The 5gγ level of AlN¹⁹⁺ at R = 1 bohr

An electron in ℝ³ has H = −½Δ − 13/r_A − 7/r_B in atomic units, with A and B fixed 1 apart. In ξ = r_A+r_B and η = r_B−r_A, 5gγ has axial angular momentum m = 4, no node in ξ and no node in η. We enclose the 5gγ eigenvalue E.

Bounds are rounded outwards (lower ones down, upper ones up). Gaps and percentages come from the printed numbers, unless stated otherwise.

At R = 0 the level is the 5g state of charge 20, at −8. At large R, 5gγ becomes A's n = 5 parabolic state with n₁ = 0, n₂ = 0, at −169/50. The united-atom series −8 + (2912/2475)R² estimates −6.82, without proof.

With E = −2p², 2r_Ar_B(H−E) splits into
X = −∂(ξ²−1)∂ + 16/(ξ²−1) + p²(ξ²−1) − 20ξ on ξ > 1 and Y = −∂(1−η²)∂ + 16/(1−η²) + p²(1−η²) − 6η on |η| < 1.
Let α be X's lowest eigenvalue, and β Y's lowest. Both grow with p, and they cancel at the p of 5gγ. So any p and λ with α ≥ λ ≥ −β prove E ≥ −2p², and the reverse inequalities prove the reverse.

For a lower bound take p = 1.91 and λ = −22.9, and put ν = 20/2p = 1000/191 and x = 3.82(ξ−1). Expand in Laguerre functions, f = x² e^(−x/2) Σ cₖLₖ⁽⁴⁾(x), whose squared norms go as the binomials C(k+4,4). X is the diagonal 7.64(k+5/2) − ν(ν−1) − 20, plus D†D with D = x d/dx + x/2 − 809/191, minus 30.56/(x+7.64). D†D is a sum of squares that link neighbouring k. The last term is −4 plus more squares, since f²x/(x+7.64) is the minimum of (f−d)² + xd²/7.64 over a second series d with coefficients dₖ. Dropping the squares that reach k ≥ 2 can only lower X + 22.9. It leaves a diagonal tail ≥ 11.1 and this form, exact in the proof and rounded here:
−4.176c₀² + 17.32c₁² + (2.236c₀ + 5c₁)² + 4(c₀ − d₀)² + 20(c₁ − d₁)² + 2.618(d₀ − d₁)².
Gaussian elimination, here and below on the exact form, gives the pivots 6.62 (d₀), 2.40 (c₀), 20.5 (d₁), 2.57 (c₁). Each negative one counts an eigenvalue under λ, and with no negative pivot, α ≥ −22.9.

On series Σ (2l+1)uₗPₗ⁽⁴⁾(η) of associated Legendre functions, Y − 22.9 has the form Σ C(l+4,8)[(2l+1)(l²+l−28.9)uₗ² + 6(l+5)(uₗ−uₗ₊₁)² + 3.6481(l+5)(l+6)(uₗ−uₗ₊₂)²/(2l+3)]. Dropping the squares that reach l ≥ 8 leaves a tail ≥ 43.1 and this symmetric 4×4 band matrix:
l | diagonal | to l+1 | to l+2 | pivot
4 | 3.748 | −54 | −29.85 | 3.75
5 | 980.7 | −540 | −277.8 | 203
6 | 11203 | −2970 | – | 6324
7 | 70320 | – | – | 67017
With no negative pivot, β ≥ 22.9 and E ≥ −2(1.91)² ≥ −7.30.

For an upper bound keep every square, but set the coefficients with k ≥ 2 or l ≥ 8 to zero, which can only raise α and β. At p = 1.89, λ = −23 and ν = 1000/189, X + 23 gives
−4.804c₀² + 13.78c₁² + (2.291c₀ + 5c₁)² + 5(1.291c₁)² + 4(c₀ − d₀)² + 20(c₁ − d₁)² + 2.646(d₀ − d₁)² + 15.87d₁²,
which is about −2.4 at (d₀, c₀, d₁, c₁) = (9, 15, −1, −3), so α < −23. Y − 23 gives Σ C(l+4,8)[(2l+1)(l²+l−29)uₗ² + 6(l+5)(uₗ−uₗ₊₁)² + 3.5721(l+5)(l+6)(uₗ−uₗ₊₂)²/(2l+3)], which is about −10 at (u₄, u₅, u₆, u₇) = (12, 1, 0, 0). So β < 23 and E < −7.14.

Keeping N Laguerre and L Legendre terms, and tuning p, gives these bounds on E. The spreads are the distances between the two bounds on α, and on β, at the true p.
N | L | α spread | β spread | lower | upper | gap/(−E) | time
0 | 0 | – | – | −11.2 | none | – | 7 ms
2 | 2 | 0.4 | 4 | −8.23 | −7.16 | 15% | 7 ms
2 | 4 | 0.4 | 0.004 | −7.263 | −7.175 | 1.2% | 7 ms
3 | 4 | 0.0005 | 0.004 | −7.2029 | −7.2017 | 0.017% | 7 ms
3 | 6 | 0.0005 | 1×10⁻⁶ | −7.20189 | −7.20177 | 0.0017% | 7 ms
4 | 6 | 3×10⁻⁶ | 1×10⁻⁶ | −7.20181519 | −7.20181429 | 1.2×10⁻⁵% | 7 ms
5 | 8 | 6×10⁻⁸ | 2×10⁻¹⁰ | −7.201814523 | −7.201814508 | 2.1×10⁻⁷% | 8 ms
The first row, with no squares, solves 10p + 10/p − 100/p² = 10. With long cuts but one whole group of squares omitted, the bound is −8.66 without 6(1−η) (20% too low), −8.10 without p²(1−η²) (12% too low), −7.85 without D†D (9.0% too low) and −7.64 without the differences of the dₖ (6.1% too low). The estimate −6.82 was 5.3% too high.

Uncertified, the eigenfunctions of X and Y for 5gγ have ⟨ξ⟩ = 2.887, ⟨ξ²⟩ = 8.920, ⟨η⟩ = 0.118 and ⟨η²⟩ = 0.105. So ⟨1/r_A⟩ = 2(2.887 + 0.118)/(8.920 − 0.105) = 0.682, ⟨1/r_B⟩ = 2(2.887 − 0.118)/(8.920 − 0.105) = 0.628. Their unrounded values give ⟨−½Δ⟩ = 6.06 and, by the virial theorem, dE/dR = 1.1.

Changing the number of η nodes from 0, cuts that reach a gap of 0.01% before rounding give:
level | ξ, η nodes | p | N | L | E
5gγ | 0, 0 | 1.9 | 3 | 5 | [−7.2020, −7.2017]
6hγ | 0, 1 | 1.6 | 4 | 5 | [−5.4018, −5.4013]
7iγ | 0, 2 | 1.4 | 5 | 6 | [−4.0642, −4.0641]
8kγ | 0, 3 | 1.3 | 5 | 7 | [−3.1304, −3.1300]
9lγ | 0, 4 | 1.1 | 6 | 8 | [−2.4759, −2.4757]